Sums of squares for the gap of a qubit chain with a matrix-product ground state

On an infinite chain with the states |0⟩, |1⟩, Ω has amplitudes ⋯A(s₁)A(s₂)⋯, where
A(0) = [[3,1], [3,1]]
A(1) = [[1,−2], [1,−1]]
In H = Σhᵢ, each h projects 3 adjacent sites on the kernel of their density matrix in Ω. Bound the bulk gap Δ.

All bounds are rounded outwards (lower ones down, upper ones up). The percentage width comes from the printed bounds.

The entries of A(s₁)A(s₂)A(s₃) give the 3-site states that occur in Ω:
(1,1): 48|000⟩ + 16|001⟩ − 9|010⟩ − 3|011⟩ − 12|100⟩ − 4|101⟩ − 3|110⟩ − |111⟩
(1,2): 16|000⟩ − 28|001⟩ − 3|010⟩ − |011⟩ − 4|100⟩ + 7|101⟩ − |110⟩ + 2|111⟩
(2,1): 48|000⟩ + 16|001⟩ − 9|010⟩ − 3|011⟩ − 3|110⟩ − |111⟩
(2,2): 16|000⟩ − 28|001⟩ − 3|010⟩ − |011⟩ − |110⟩ + |111⟩
They span 4 of 8 dimensions. Products of length 2 span all 2×2 matrices and 3 sites have exactly 4 zero-energy states. So on any longer stretch those differ only by their end indices, and Ω is the infinite chain's only one. The range of h is the orthogonal complement, spanned by these vectors:
|011⟩ − |110⟩
|010⟩ − 2|011⟩ − |110⟩
|000⟩ + 4|010⟩ + 2|011⟩ + 2|110⟩
|001⟩ − |010⟩ + |100⟩ − 3|101⟩ + 25|111⟩

The transfer map E(X) = ΣA(s)XA(s)ᵀ is [[10,1,1,5], [10,2,1,3], [10,1,2,3], [10,2,2,2]] on X₁₁,X₁₂,X₂₁,X₂₂. From (x + 1)(x − 1)(x² − 16x − 10) = 0 its top eigenvalue is λ = 8 + √74, with left eigenvector L = [[1,0.1318], [0.1318,0.3966]] and right R = [[1,0.9432], [0.9432,0.9432]]. The next in modulus is 1, so the correlation length is 0.356.

One site has density matrix [[0.961,−0.148], [−0.148,0.039]]. A single mode Σₓe^(ikx)(Oₓ − ⟨O⟩)Ω is orthogonal to Ω, so Δ is at most its energy f/S, where f and S are the Fourier sums over all x of ⟨O₀†HOₓ⟩ and of the connected Cₓ = ⟨O₀†Oₓ⟩. Cₓ and S come from unrounded values. Leaving out each O that repeats a bound:
O | ⟨O⟩ | C₀, C₁, C₂ | f | k | S | Δ ≤
|0⟩⟨0| | 0.961 | 0.0370, 0.00214, −0.0000778 | 0.0439 + 0.0134 cos k − 0.0000254 cos 2k | π | 0.0326 | 0.935
|0⟩⟨1| | −0.148 | 0.0166, 0.00501, 0.00752 | 0.017536 + 0.011840 cos k + 0.015280 cos 2k | π | 0.022198 | 0.945
|1⟩⟨0| | −0.148 | 0.940, 0.00501, 0.00752 | 1.00 + 0.121 cos k − 0.000228 cos 2k | π | 0.945 | 0.930
Optimizing a plane wave of one tensor B that replaces the A's on 1, 2, 3, 4, 5, 6 sites (4, 8, 16, 32, 64, 128 parameters, 0.06 s) gives Δ ≤ 0.927688, 0.927684, 0.927684, 0.927684, 0.927684, 0.927684 at k = π.

A short certificate, checked exactly, is M = 0.5{h₁,h₂} + 0.5{h₂,h₃} + {h₁,h₃} + 0.02h₁ + 0.04h₂ + 0.02h₃ ≥ 0, with h² = h. The anticommutators have total weight 1 at each distance up to 2, as in H², and farther terms commute and have products ≥ 0. So the translates of M add up to at most H² − 0.92H, and Δ ≥ 0.92.

Lower bounds. Let εₘ be the least nonzero level of m consecutive terms with open ends. Terms more than 2 apart commute, so their products are ≥ 0, and ‖h‖ ≤ 1. Squaring the block and adding its translates, as Knabe did, then gives Δ ≥ (mεₘ − 2²)/(m − 2). Gosset and Mozgunov's weights j(m + 1 − j) on the terms give (16/13)(ε₇ − 31/48) at m = 7. More flexibly, a semidefinite program makes Σᵢⱼhᵢhⱼ/(m − |i − j|) − γΣhᵢ/m + Y⊗1 − 1⊗Y ≥ 0 on the block, where Y acts on the excited states of m − 1 terms, within each class of strings that they connect. Over all translates Y cancels and only distant products are missing, so H² ≥ γH and Δ ≥ γ.
m | largest matrix | εₘ ≥ | Knabe | Gosset–Mozgunov | unknowns in Y | γ | seconds
3 | 32 | 0.9488 | none | none | 78 | 0.927677 | 0.03
4 | 64 | 0.9419 | none | none | – | not run | <0.01
5 | 128 | 0.9379 | 0.229 | none | – | not run | <0.01
6 | 256 | 0.9354 | 0.4031 | 0.189 | – | not run | 0.04
7 | 512 | 0.9337 | 0.507 | 0.354 | – | not run | 0.2

What mattered at m = 3. Each version of that inequality is limited by a worst block state (uncertified), whose products at distance 0, 1, … add up to about the best γ, in units of its energy. With Y = 0 it has 27, 46, 27% of its energy on successive terms, whereas Y forces equal shares.
version | products by distance | γ
Y = 0 | 1.000, −0.073, −0.007 | 0.9200
full | 1.000, −0.065, −0.007 | 0.927677

So 0.927677 ≤ Δ ≤ 0.927684, a width of under 0.001% of the upper bound. A ring of 14 sites has gap 0.927684 (uncertified).